Weighted clusters for the spin-1/2 Heisenberg model in a field on a 1/3-depleted face-centred cubic lattice, J = (0.6, 0.5, 1, 1), h = 2.5

Spins 1/2 sit on an infinite face-centred cubic lattice with 1/3 of its sites removed. Its 3D cell has four sites (A1, A2, B1, B2), and B2(0,1,0) is B2 shifted by (0,1,0) cells. Each cell's 14 bonds form four symmetry classes:
class 1, J₁ = 0.6: A1–B2, A1–B2(0,1,0), A2–B1, A2–B1(0,−1,0) (making chains)
class 2, J₂ = 0.5: A1–A2, A1–A2(1,0,0), A1–A2(0,1,0), A1–A2(1,1,0) (making sheets)
class 3, J₃ = 1: A1–B1, A1–B1(1,0,0), A2–B2, A2–B2(−1,0,0) (making chains)
class 4, J₄ = 1: B1–B2(0,0,−1), B1–B2(−1,0,−1) (making chains)
H = Σ J Sᵢ·Sⱼ − h Σ Sᶻᵢ counts each bond once, with h = 2.5 and ħ = 1. Bound the ground-state energy per site, e.

Bounds are rounded outwards (lower ones down, upper ones up), and a tiny safety margin can shift even round values. Unless stated otherwise, gaps and percentages come from the printed numbers.

Let c₁, c₂, c₃, c₄ be the means of ⟨S·S⟩ over each class and m(A), m(B) those of ⟨Sᶻ⟩ over each letter's sites. Then e = 0.6 c₁ + 0.5 c₂ + c₃ + 0.5 c₄ − 1.25 m(A) − 1.25 m(B). Let each bond take the field (25/52)|J| from an A site and (25/52)|J| from a B site. One bond splits by its total Sᶻ, with levels −0.45, 0.15, −9/65, 57/130 in class 1; −0.375, 0.125, −3/26, 19/52 in class 2; −0.75, 0.25, −3/13, 19/26 in classes 3 and 4. Term by term, e ≥ −0.45 − 0.375 − (3/2) × 0.75 = −1.9500.

Any state bounds e from above. These repeat a unit along the given cell vectors, perhaps with commuting or disjoint gates on top, so that interval arithmetic can evaluate them on the infinite lattice.
optimized unit | repeated by | e ≤
eight unentangled spins | (1,0,0) (0,1,2) (0,1,0) | −0.8021
eight spins with 28 commuting gates exp(−iθSᶻSᶻ), one a bond, in local axes | (1,0,0) (0,1,2) (0,1,0) | −0.8633
one 16-site cluster | (1,1,0) (1,−1,0) (0,1,2) | −0.8534
one 16-site cluster joined by four 4-site gates | (1,1,0) (1,−1,0) (0,1,2) | −0.8729

For Anderson's cluster bound, spread one cell's total couplings, 2.4 for c₁, 2 for c₂, 4 for c₃, 2 for c₄, −5 for m(A) and −5 for m(B), over the matching terms in a cluster, to make an operator W. Averaged over its symmetry copies, ⟨W⟩ = 4e in the ground state, so e ≥ λ/4 for its lowest eigenvalue λ. The weights can be tuned, and other terms added with weights that cancel over equivalent places, since neither changes that average. These are six of 49 clusters tried with tuned weights, each the best trade-off of bound and simplicity in its size range, except V, picked as a weaker contrast:
I, B1 with five of its six neighbours: B1, A2, A1, A1(−1,0,0), B2(0,0,−1), B2(−1,0,−1)
II, a class-3 bond with six of its ten neighbours: A1, B1, B1(1,0,0), B2(0,0,−1), A1(−1,0,0), A2, A2(0,1,0), B2(−1,0,−1)
III, a class-3 bond with eight of its ten neighbours: A1, B1, B1(1,0,0), B2(0,0,−1), A1(−1,0,0), A2, A2(0,1,0), B2(−1,0,−1), B2, B2(0,1,0)
IV, a class-4 bond with its ten neighbours: B1, B2(0,0,−1), A1, A2(0,0,−1), B1(1,0,0), B2(−1,0,−1), A1(−1,0,0), A2(1,0,−1), A2, A1(0,0,−1), A2(0,1,0), A1(0,−1,−1)
V, B1 with its six neighbours and five further sites: B1, B2(0,0,−1), B2(−1,0,−1), A2(0,0,−1), A1, A1(−1,0,0), A2, A2(0,1,0), A1(0,0,−1), A1(−1,0,−1), A1(0,−1,−1), A1(−1,−1,−1)
VI, a class-4 bond with its ten neighbours and two further sites: B1, B2(0,0,−1), A1, A2(0,0,−1), B1(1,0,0), B2(−1,0,−1), A1(−1,0,0), A2(1,0,−1), B1(−1,0,0), B2(1,0,−1), A2, A1(0,0,−1), A2(0,1,0), A1(0,−1,−1)

The table has certified lower bounds on e, with the number of free weights in brackets. The gap is from a row's best bound to the best trial state's energy, relative to that energy's magnitude, 0.8729.
cluster | sites | bonds by class | equal weights | tuned weights | added pair terms | added three-site terms | gap | seconds
I | 6 | 1+2+2+2 | −1.4730 | −0.9934 (2) | none free | none free | 14% | 0.2
II | 8 | 2+4+3+3 | −1.3083 | −0.9502 (10) | −0.9454 (28) | −0.9410 (83) | 7.8% | 2
III | 10 | 4+4+5+3 | −1.1295 | −0.9336 (13) | −0.9245 (39) | −0.9178 (122) | 5.1% | 8
IV | 12 | 4+8+6+3 | −1.0872 | −0.9270 (7) | −0.9231 (23) | −0.9187 (91) | 5.2% | 10
V | 12 | 6+8+4+2 | −1.2449 | −0.9467 (7) | −0.9397 (23) | −0.9324 (90) | 6.8% | 13
VI | 14 | 4+8+8+5 | −1.0615 | −0.9227 (10) | −0.9182 (40) | not run | 5.2% | 17
On III, tuned weights close 76% of the gap from −1.1295, added pair terms 3.5% and added three-site terms 2.6%. The 10 sites of III beat the 12 of V by 0.0146.

Number the sites of IV from 1 to 12. Each row's terms share its weight evenly.
for | terms | equal weight | mean in a ground state of that W | tuned weight
c₁ | 1–9, 1–11, 2–10, 2–12 | 2.4 | −0.147 | 2.4
c₂ | 3–9, 3–11, 4–10, 4–12 | 1 | 0.174 | 1.32
c₂ | 7–9, 7–11, 8–10, 8–12 | 1 | 0.244 | 0.68
c₃ | 1–3, 2–4 | 4/3 | −0.503 | 1.97
c₃ | 1–7, 2–8 | 4/3 | −0.245 | 1.3
c₃ | 3–5, 4–6 | 4/3 | −0.009 | 0.73
c₄ | 1–2 | 2/3 | −0.229 | 1.13
c₄ | 1–6, 2–5 | 4/3 | −0.213 | 0.87
m(A) | 3, 4 | −1.25 | 0.228 | −2.38
m(A) | 7, 8 | −1.25 | 0.437 | −0.91
m(A) | 9, 10, 11, 12 | −2.5 | 0.480 | −1.71
m(B) | 1, 2 | −2.5 | −0.066 | −4.37
m(B) | 5, 6 | −2.5 | 0.440 | −0.63
Equal weights let m(B) be −0.066 on site 1 but 0.440 on the equivalent site 5. Tuning gives these two terms the weights −2.2 and −0.32, and both means become 0.140 in a mixture of the tuned W's lowest states. For total Sᶻ = 2, 3, 4, 5, 6, W's lowest levels are −3.6972, −3.7079, −3.7080, −3.4587, −2.4000, and no other sector goes below the least of them. With these rounded weights, interval Cholesky factorization proves W ≥ −3.7081, so e ≥ −0.9271. The table's −0.9270 comes from a separate certificate, with the weights tuned to seven decimals.

That optimum still tells apart operators that the lattice makes equivalent. Added terms equalize the sets (a), (b) and (c) in turn, each the best of up to four tried, using three of the 16 further free weights.
set | added terms | mean just before its turn | weight
(a) | SˣSˣ + SʸSʸ on 1–10, 1–12, 2–9, 2–11 | 0.070 | −0.287
(a) | SˣSˣ + SʸSʸ on 5–10, 5–12, 6–9, 6–11 | 0.113 | 0.287
(b) | SˣSˣ + SʸSʸ on 1–4, 2–3 | 0.116 | −0.281
(b) | SˣSˣ + SʸSʸ on 5–8, 6–7 | 0.152 | 0.281
(c) | SˣSˣ + SʸSʸ on 1–2 | −0.222 | −0.414
(c) | SˣSˣ + SʸSʸ on 1–6, 2–5 | −0.216 | 0.414
The 13 earlier weights are now 2.4, 1.459, 0.541, 1.968, 1.263, 0.769, 1.319, 0.681, −2.536, −0.762, −1.702, −4.385, −0.615. With this rounding, W ≥ −3.6989, so e ≥ −0.9248, a gain of 0.0023. With unrounded weights, the three steps bring 34%, 51% and 15% of the gain. The table's −0.9231 comes from a separate certificate, with all 23 free weights tuned to seven decimals.

The best lower bound is the table's entry for III with added three-site terms, whose certificate isn't printed. So −0.9178 ≤ e ≤ −0.8729, which is 0.0708 to 0.1157 below the unentangled state's −0.8021. Diagonalizing 16 sites with periods (2,0,0) (0,2,0) (0,1,1) gives an uncertified −0.8648, which the upper bound rules out for the infinite lattice.
uncertified mean | optimum of cluster III | best trial state | difference × coefficient in e
c₁ | −0.1005 | −0.0914 | 0.0055
c₂ | 0.1583 | 0.2267 | 0.0342
c₃ | −0.1842 | −0.1537 | 0.0305
c₄ | −0.3191 | −0.2864 | 0.0164
m(A) | 0.3369 | 0.3686 | −0.0396
m(B) | 0.1374 | 0.1390 | −0.0020
The last column adds up to 0.0450, which differs from cluster III's gap of 0.0449 owing to rounding.

Retuning cluster IV, without added terms, at other values of h gives these bounds, beside some of its uncertified means:
h | e ≥ | m(A) | m(B)
1 | −0.6838 | 0.12 | 0.05
1.5 | −0.7409 | 0.22 | 0.06
2 | −0.8234 | 0.27 | 0.10
3 | −1.0631 | 0.41 | 0.18
3.5 | −1.2134 | 0.42 | 0.23
4.5 | −1.6001 | 0.50 | 0.50
Used as a trial state at another h, the original ground state has energy e + (−0.5 m(A) − 0.5 m(B))(h − 2.5), which can't be below that row's bound. Since e ≤ −0.8729, h = 3.5 gives 0.5 m(A) + 0.5 m(B) ≤ (−1.2134 + 0.8729)/(−1) ≤ 0.341 and h = 1.5 gives 0.5 m(A) + 0.5 m(B) ≥ (−0.7409 + 0.8729)/1 ≥ 0.132.